Heat-bath dynamics of the paths of a 3-state Markov chain

A doubly infinite sequence of the letters a, b, c is a stationary Markov chain, whose transition matrix is [[3,1,2], [3,1,2], [0,5,1]]/6. At rate 1 each site is redrawn given all the others. Bound the generator's gap Δ in equilibrium.

All bounds are rounded outwards (lower ones down, upper ones up). The percentage width comes from the printed bounds.

Minus the generator is H = Σhᵢ, with projectors hᵢ = 1 − (conditional average over site i). In each context, with a dot for that site, the odds of a:b:c are
3:1:0 in a·a b·a
3:1:10 in a·b b·b
3:1:1 in a·c b·c
0:1:1 in c·b
0:10:1 in c·c
Elsewhere its value is forced.
The moves connect all fillings of 2 or more sites, so only constants are invariant.

Path coupling gives Δ ≥ κ if a one-site difference between two copies always heals faster, by κ, than it spreads. The same update rule extends to forbidden configurations, so the copies may pass through those. The difference heals at rate 1, and spreads at the total variation by which it shifts a neighbour's law. When the site beyond is a, b, c, that is:
difference | left | right | worst total
a/b | 5/7, 5/7, 1/2 | 0, 0, 0 | 5/7
a/c | 1/5, 1/5, 1/11 | 3/4, 3/7, 39/55 | 19/20
b/c | 18/35, 18/35, 9/22 | 3/4, 3/7, 39/55 | 177/140
So κ = 1 − 177/140 = −37/140, which fails.

On 2 free sites (in parentheses) between fixed ones, the slowest blocks of H are
a(aa,ab,ba,bb,cb)a (and 1 more with this spectrum): [[14,−7,−7,0,0], [−21,43,0,−2,−20], [−21,0,28,−7,0], [0,−6,−21,47,−20], [0,−6,0,−2,8]]/28, characteristic polynomial x(x − 1)(x − 2)(28x² − 56x + 13), eigenvalues 0, (14 − √105)/14, 1, (14 + √105)/14, 2
a(aa,ab,ac,ba,bb,bc,cb,cc)c (and 1 more with this spectrum): [[1001,−308,−308,−385,0,0,0,0], [−924,2442,−308,0,−110,0,−1100,0], [−924,−308,1848,0,0,−308,0,−308], [−1155,0,0,1771,−308,−308,0,0], [0,−330,0,−924,2662,−308,−1100,0], [0,0,−924,−924,−308,2464,0,−308], [0,−330,0,0,−110,0,580,−140], [0,0,−924,0,0,−308,−1400,2632]]/1540, characteristic polynomial x(x − 1)²(x − 2)³(1925x² − 3850x + 992), eigenvalues 0, 0.304, 1 (×2), 1.70, 2 (×3)
c(ba,bb,cb)a: [[1,−1,0], [−3,5,−2], [0,−2,2]]/4, characteristic polynomial x(8x² − 16x + 5), eigenvalues 0, (4 − √6)/4, (4 + √6)/4

A short certificate, checked exactly, is M = 0.65{h₁,h₂} + 0.35{h₂,h₃} + {h₁,h₃} + ΣᵢΣ_P aᵢ(P) Pᵢ ≥ 0, where h = ΣP, with one projector P for each context:
context | a₁, a₂, a₃ | 1 − Σa
a·a | −0.17, 0.75, 0.28 | 0.14
a·b | 0.55, 0.25, 0.06 | 0.14
a·c | 0.15, 0.47, 0.24 | 0.14
b·a | −0.17, 0.8, 0.23 | 0.14
b·b | 0.53, 0.27, 0.06 | 0.14
b·c | 0.15, 0.53, 0.18 | 0.14
c·b | 0.31, 0.42, 0.13 | 0.14
c·c | 0.15, 0.55, 0.16 | 0.14
The anticommutators have total weight 1 at each distance up to 2, as in H², and farther terms commute and have products ≥ 0. So the translates of M add up to at most H² − 0.14H, and Δ ≥ 0.14.

The transfer matrix on a, b, c is [[3,1,2], [3,1,2], [0,5,1]]/6. From (6x + 1)x(x − 1) = 0 its top eigenvalue is 1, with left vector (5, 5, 4) and right (1, 1, 1). So P(aa) = 5/28, P(ab) = 5/84, P(ac) = 5/42, P(ba) = 5/28, P(bb) = 5/84, P(bc) = 5/42, P(cb) = 5/21, P(cc) = 1/21.

Upper bounds. A test function Σₓe^(ikx)uₓ gives Δ ≤ f/S, its Dirichlet form over its variance, per site. Below, [w] is 1 where the string w occurs and 0 elsewhere. For u = [b] − [c] at k = π, f sums probability × rate × |change|² over one direction of each move that contributes: a(b→a)a 5/168 × 3/4 × 1; a(b→a)b 5/504 × 3/14 × 1; a(b→a)c 5/252 × 3/5 × 1; a(c→a)b 25/252 × 3/14 × 1; a(c→a)c 5/252 × 3/5 × 1; a(c→b)b 25/252 × 1/14 × 4; a(c→b)c 5/252 × 1/5 × 4; b(b→a)a 5/168 × 3/4 × 1; b(b→a)b 5/504 × 3/14 × 1; b(b→a)c 5/252 × 3/5 × 1; b(c→a)b 25/252 × 3/14 × 1; b(c→a)c 5/252 × 3/5 × 1; b(c→b)b 25/252 × 1/14 × 4; b(c→b)c 5/252 × 1/5 × 4; c(c→b)b 5/126 × 1/2 × 4; c(c→b)c 1/126 × 10/11 × 4. S is the Fourier sum of the covariances at all distances, and both come from unrounded values. The best few distinct bounds from each length of string, with k the best multiple of π/2 or π/3 for each u:
u | mean | covariance at distance 0, 1, … | k | S | f | Δ ≤
[a] | 5/14 | 45/196, 5/98, −5/588 | 0 | 435/1372 | 109/784 | 0.439
[b] | 5/14 | 45/196, −10/147, 5/441 | π | 11/28 | 1051/8624 | 0.311
[c] | 2/7 | 10/49, −5/147, 5/882 | π | 2/7 | 249/2156 | 249/616
[b] − [c] | 1/14 | 125/196, −25/98, 25/588 | π | 5/4 | 2895/8624 | 0.269
[bc] | 5/42 | 185/1764, −25/1764, 25/1323 | π | 5/28 | 442/4851 | 0.511
[cb] | 5/21 | 80/441, −25/441, 25/2646 | π | 20/63 | 695/4851 | 139/308
[bcb] | 25/252 | 0.0894, −625/63504, 125/7056 | π | 475/3024 | 0.0771 | 0.491
[cbc] | 5/63 | 290/3969, −25/3969, 125/7938 | π | 10/81 | 0.0748 | 0.606
Optimizing u on 2, 3, 4, 5, 6 sites (5, 13, 34, 89, 233 parameters, 0.2 s) gives Δ ≤ 0.26448, 0.263746, 0.263708, 0.263706, 0.263706 at k = π.

Lower bounds. Let εₘ be the least nonzero level of m consecutive terms with the worst fixed boundary. Terms more than 1 apart commute, so their products are ≥ 0, and ‖h‖ ≤ 1. Squaring the block and adding its translates, as Knabe did, then gives Δ ≥ (mεₘ − 1)/(m − 1). Gosset and Mozgunov's weights j(m + 1 − j) on the terms give (28/27)(ε₆ − 3/28) at m = 6. More flexibly, a semidefinite program makes Σᵢⱼhᵢhⱼ/(m − |i − j|) − γΣhᵢ/m + Y⊗1 − 1⊗Y ≥ 0 on the block, where Y acts on the excited states of m − 1 terms, within each class of strings that they connect. Over all translates Y cancels and only distant products are missing, so H² ≥ γH and Δ ≥ γ.
m | largest matrix | εₘ ≥ | that boundary | Knabe | Gosset–Mozgunov | unknowns in Y | γ | seconds
2 | 8 | 0.2680 | a…a | none | none | 16 | 0.247 | 0.03
3 | 21 | 0.2725 | a…a | none | none | 155 | 0.26324 | 0.07
4 | 55 | 0.2667 | a…a | 0.0222 | 0.0794 | 1180 | 0.263687 | 0.8
5 | 144 | 0.2657 | a…a | 0.0821 | 0.134 | – | not run | 0.07
6 | 377 | 0.2647 | a…a | 0.117 | 0.163 | – | not run | 0.5

What mattered at m = 4. Each version of that inequality is limited by a worst block state (uncertified), whose products at distance 0, 1, … add up to about the best γ, in units of its energy. With Y = 0 it has 7, 19, 43, 31% of its energy on successive terms (averaged over degenerate states), whereas Y forces equal shares.
version | % of its energy in the leading contexts | products by distance | γ
Y = 0 | a·a: 20, b·a: 19, c·b: 19, b·b: 17, the rest: 25 | 1.0000, −0.9778, 0.0004, 0.0001 | 0.0226
no products beyond distance 1 | c·b: 21, b·b: 19, b·c: 14, a·c: 11, the rest: 35 | 1.000, −0.742 | 0.2582
full | c·b: 23, b·b: 15, a·b: 13, b·c: 12, the rest: 37 | 1.000, −0.739, 0.002, 0.0001 | 0.263687

So 0.263687 ≤ Δ ≤ 0.263706, a width of 0.0072% of the upper bound.